Ground-space overlaps and the gap of an AKLT chain with biaxial anisotropy

On an infinite chain with the Cartesian spin-1 states |x⟩, |y⟩, |z⟩, Ω has amplitudes ⋯A(s₁)A(s₂)⋯, where
A(x) = [[0,2], [2,0]]
A(y) = [[0,4], [−4,0]]
A(z) = [[5,0], [0,−5]]
In H = Σhᵢ, each h projects 2 adjacent sites on the kernel of their density matrix in Ω. Bound the bulk gap Δ.

All bounds are rounded outwards (lower ones down, upper ones up). Percentages come from the printed bounds.

The entries of A(s₁)A(s₂) give the 2-site states that occur in Ω:
(1,1): 4|xx⟩ − 8|xy⟩ + 8|yx⟩ − 16|yy⟩ + 25|zz⟩
(1,2): −10|xz⟩ − 20|yz⟩ + 10|zx⟩ + 20|zy⟩
(2,1): 10|xz⟩ − 20|yz⟩ − 10|zx⟩ + 20|zy⟩
(2,2): 4|xx⟩ + 8|xy⟩ − 8|yx⟩ − 16|yy⟩ + 25|zz⟩
They span 4 of 9 dimensions. Products of length 2 span all 2×2 matrices and 3 sites have exactly 4 zero-energy states. So on any longer stretch those differ only by their end indices, and Ω is the infinite chain's only one.

Lower bounds. Let εₘ be the least nonzero level of m consecutive terms with open ends. Terms more than 1 apart commute, so their products are ≥ 0, and ‖h‖ ≤ 1. Squaring the block and adding its translates, as Knabe did, then gives Δ ≥ (mεₘ − 1)/(m − 1), which no length below makes positive. Gosset and Mozgunov's weights j(m + 1 − j) on the terms give (28/27)(ε₆ − 3/28) at m = 6. A semidefinite program also finds a γ for which H² − γH splits into positive m-term pieces and positive distant products, so Δ ≥ γ.
m | largest matrix | εₘ ≥ | Gosset–Mozgunov | unknowns in the program | γ | seconds
2 | 7 | 1/2 | none | 6 | none | 0.01
3 | 21 | 0.3027 | 3/800 | 78 | 0.0150 | 0.04
4 | 61 | 0.2045 | 3/560 | 780 | 0.01824 | 0.5
5 | 183 | 0.1493 | 0.00704 | 7260 | 0.018724 | 60
6 | 547 | 0.1154 | 0.00856 | – | not run | 0.7

The transfer map E(X) = ΣA(s)XA(s)ᵀ is [[25,20], [20,25]] on X₁₁,X₂₂ and [[−25,−12], [−12,−25]] on X₁₂,X₂₁. From (x + 37)(x + 13)(x − 5)(x − 45) = 0 its top eigenvalue is λ = 45, with left eigenvector L = diag(1, 1) and right R = diag(1, 1). The next in modulus is −37, so the correlation length is 5.11.

Inner products of n-site ground states are entries of Eⁿ, here block by block:
E²: [[1025,1000], [1000,1025]]; [[769,600], [600,769]]
E³: [[45625,45500], [45500,45625]]; [[−26425,−24228], [−24228,−26425]]
They fix δ = ‖G_XY G_YZ − G_XYZ‖, where G projects on the zero-energy states of adjacent stretches X, Y, Z. Following Fannes, Nachtergaele and Werner, cover the chain by blocks XY of m terms, s = |X| = |Z| sites apart. Each is at least εₘ(1 − G), and those projectors add up to an operator with gap at least 1 − 2δ. Averaging over the s placements gives Δ ≥ (s/m)εₘ(1 − 2δ):
2+1+2 sites: δ ≤ 0.648, no bound
2+2+2 sites: δ ≤ 0.465, Δ ≥ (2/3)·0.3027·0.07 ≥ 0.0141
3+2+3 sites: δ ≤ 0.545, no bound
3+3+3 sites: δ ≤ 0.425, Δ ≥ (3/5)·0.1493·0.15 ≥ 0.0134
4+3+4 sites: δ ≤ 0.471, Δ ≥ (4/6)·0.1154·0.058 ≥ 0.00446
Nachtergaele's martingale method instead sorts an excitation by the leftmost site Z at which it leaves the ground space. If YZ has n sites and m terms, X is infinite and δ√n < 1, then Δ ≥ εₘ(1 − δ√n)²/m:
∞+2+1 sites: δ ≤ 0.464, δ√3 ≤ 0.804, Δ ≥ 1/2·0.196²/2 ≥ 0.00960
∞+3+1 sites: δ ≤ 0.356, δ√4 ≤ 0.712, Δ ≥ 0.3027·0.288²/3 ≥ 0.00836
∞+4+1 sites: δ ≤ 0.281, δ√5 ≤ 0.629, Δ ≥ 0.2045·0.371²/4 ≥ 0.00703
∞+5+1 sites: δ ≤ 0.225, δ√6 ≤ 0.552, Δ ≥ 0.1493·0.448²/5 ≥ 0.00599
∞+6+1 sites: δ ≤ 0.182, δ√7 ≤ 0.482, Δ ≥ 0.1154·0.518²/6 ≥ 0.00516

One site has density matrix [[4,0,0], [0,16,0], [0,0,25]]/45. A single mode Σₓe^(ikx)(Oₓ − ⟨O⟩)Ω is orthogonal to Ω, so Δ is at most its energy f/S, where f and S are the Fourier sums over all x of ⟨O₀†HOₓ⟩ and of the connected Cₓ = ⟨O₀†Oₓ⟩. Leaving out each O that repeats a bound:
O | ⟨O⟩ | C₀, C₁, C₂ | f | k | S | Δ ≤
|x⟩⟨x| | 4/45 | 164/2025, 0, 0 | 0.09651 − 0.06547 cos k | 0 | 164/2025 | 0.384
|x⟩⟨y| | 0 | 16/45, −64/2025, −64/18225 | 28048/72657 − (241936/1816425) cos k | 0 | 64/225 | 8/9
|x⟩⟨z| | 0 | 5/9, −4/81, 52/3645 | 0.603 + 0.0141 cos k | π | 25/36 | 0.849
|y⟩⟨y| | 16/45 | 464/2025, 0, 0 | 0.410 − 0.0485 cos k | 0 | 464/2025 | 1.58
|y⟩⟨z| | 0 | 5/9, −16/81, 592/3645 | 0.640 − 0.0231 cos k | π | 25/9 | 0.239
|z⟩⟨x| | 0 | 4/45, −4/81, 52/3645 | 0.0695 − 0.0537 cos k | π | 41/180 | 0.541
|z⟩⟨y| | 0 | 16/45, −16/81, 592/3645 | 0.278 − 0.0250 cos k | π | 116/45 | 0.118
|z⟩⟨z| | 5/9 | 20/81, 0, 0 | 0.434 − 0.0597 cos k | 0 | 20/81 | 1.52
Optimizing a plane wave of one tensor that replaces the A's on 1, 2, 3, 4, 5 sites (8, 24, 72, 216, 648 parameters, 2 s) gives Δ ≤ 0.01883, 0.018813, 0.018812, 0.018812, 0.018812 at k = π.

So 0.018724 ≤ Δ ≤ 0.018812, a width of 0.47% of the upper bound. Overlapping blocks reach 75% of the upper bound, and the martingale method 51%.